Testing six moments of one boson mode

The a are boson annihilation operators. Does any state have these means?
  (a) ⟨a⟩ = 0.1, ⟨a²⟩ = −0.4, ⟨a³⟩ = 0, ⟨a†a⟩ = 0.8, ⟨a†a²⟩ = 0.4, ⟨a†²a²⟩ = 0.4
  (b) ⟨a⟩ = 0.32, ⟨a²⟩ = −0.24, ⟨a³⟩ = −0.48, ⟨a†a⟩ = 2.36, ⟨a†a²⟩ = 1.44, ⟨a†²a²⟩ = 6.48
  (c) ⟨a⟩ = 0.05, ⟨a²⟩ = −0.5, ⟨a³⟩ = 0.2, ⟨a†a⟩ = 0.75, ⟨a†a²⟩ = −0.5, ⟨a†²a²⟩ = 0.5
  (d) ⟨a⟩ = −0.9, ⟨a²⟩ = −0.7, ⟨a³⟩ = −0.2, ⟨a†a⟩ = 1.9, ⟨a†a²⟩ = −0.5, ⟨a†²a²⟩ = 4.5

(a) For A = x₁ + x₂·a† + x₃·a + x₄·a² with real x, every state has ⟨A†A⟩ = xᵀMx ≥ 0. Here Mᵢⱼ is the real part of ⟨Oᵢ†Oⱼ⟩, for the operators O in A. The given means are real, so the adjoint of each operator has the same mean:
  M₁₁ = 1; M₁₂ = ⟨a⟩; M₁₃ = ⟨a⟩; M₁₄ = ⟨a²⟩
  M₂₂ = 1 + ⟨a†a⟩; M₂₃ = ⟨a²⟩; M₂₄ = ⟨a³⟩
  M₃₃ = ⟨a†a⟩; M₃₄ = ⟨a†a²⟩
  M₄₄ = ⟨a†²a²⟩
With the given numbers, M = [[1, 0.1, 0.1, −0.4], [0.1, 1.8, −0.4, 0], [0.1, −0.4, 0.8, 0.4], [−0.4, 0, 0.4, 0.4]]. No principal 2 × 2 minor is negative. Completing squares,
  10xᵀMx = 4(−x₁ + x₃ + x₄)² + (1/4)(5x₁ − 4x₂ + 4x₃)² + (2/7)(3x₁ + 7x₂)² − (79/28)x₁².

The squared forms are independent, so a negative coefficient makes xᵀMx negative for some x, and no state has these means. For example, A = 2 − 2a − a† + 4a² demands 5 − 12⟨a⟩ + 20⟨a²⟩ + 5⟨a†a⟩ − 8⟨a³⟩ − 16⟨a†a²⟩ + 16⟨a†²a²⟩ ≥ 0, but 5 − 12·0.1 + 20·(−0.4) + 5·0.8 − 16·0.4 + 16·0.4 = −0.2.

(b) With the given numbers, M = [[1, 0.32, 0.32, −0.24], [0.32, 3.36, −0.24, −0.48], [0.32, −0.24, 2.36, 1.44], [−0.24, −0.48, 1.44, 6.48]]. Completing squares,
  25xᵀMx = (1/25)(25x₁ + 8x₂ + 8x₃ − 6x₄)² + (2/5575)(−42x₂ + 158x₃ + 669x₄)² + (53/18955)(170x₂ − 13x₃)² + (3996/85)x₃².

No square has a negative coefficient, which proves nothing by itself. But the means are those of (4 − 2a† + a†³ + a†⁴)|0⟩, of squared norm 50.

(c) With the given numbers, M = [[1, 0.05, 0.05, −0.5], [0.05, 1.75, −0.5, 0.2], [0.05, −0.5, 0.75, −0.5], [−0.5, 0.2, −0.5, 0.5]]. Completing squares,
  20xᵀMx = (2/5)(−5x₁ + 2x₂ − 5x₃ + 5x₄)² + (1/5)(−9x₁ − 6x₂ + 5x₃)² + (1/655)(−29x₁ + 131x₂)² − (4902/655)x₁².

No state has these means: A = 1 + a + 2a² demands 1 + 2⟨a⟩ + 4⟨a²⟩ + ⟨a†a⟩ + 4⟨a†a²⟩ + 4⟨a†²a²⟩ ≥ 0, but 1 + 2·0.05 + 4·(−0.5) + 0.75 + 4·(−0.5) + 4·0.5 = −0.15.

(d) With the given numbers, M = [[1, −0.9, −0.9, −0.7], [−0.9, 2.9, −0.7, −0.2], [−0.9, −0.7, 1.9, −0.5], [−0.7, −0.2, −0.5, 4.5]]. Completing squares,
  10xᵀMx = (1/10)(10x₁ − 9x₂ − 9x₃ − 7x₄)² + (1/1090)(−151x₂ + 109x₃ − 113x₄)² + (7/48178)(−373x₂ + 442x₄)² − (8943/442)x₂².

No state has these means: A = 3 + 2a + a† + a² demands 10 + 18⟨a⟩ + 10⟨a²⟩ + 5⟨a†a⟩ + 2⟨a³⟩ + 4⟨a†a²⟩ + ⟨a†²a²⟩ ≥ 0, but 10 + 18·(−0.9) + 10·(−0.7) + 5·1.9 + 2·(−0.2) + 4·(−0.5) + 4.5 = −1.6.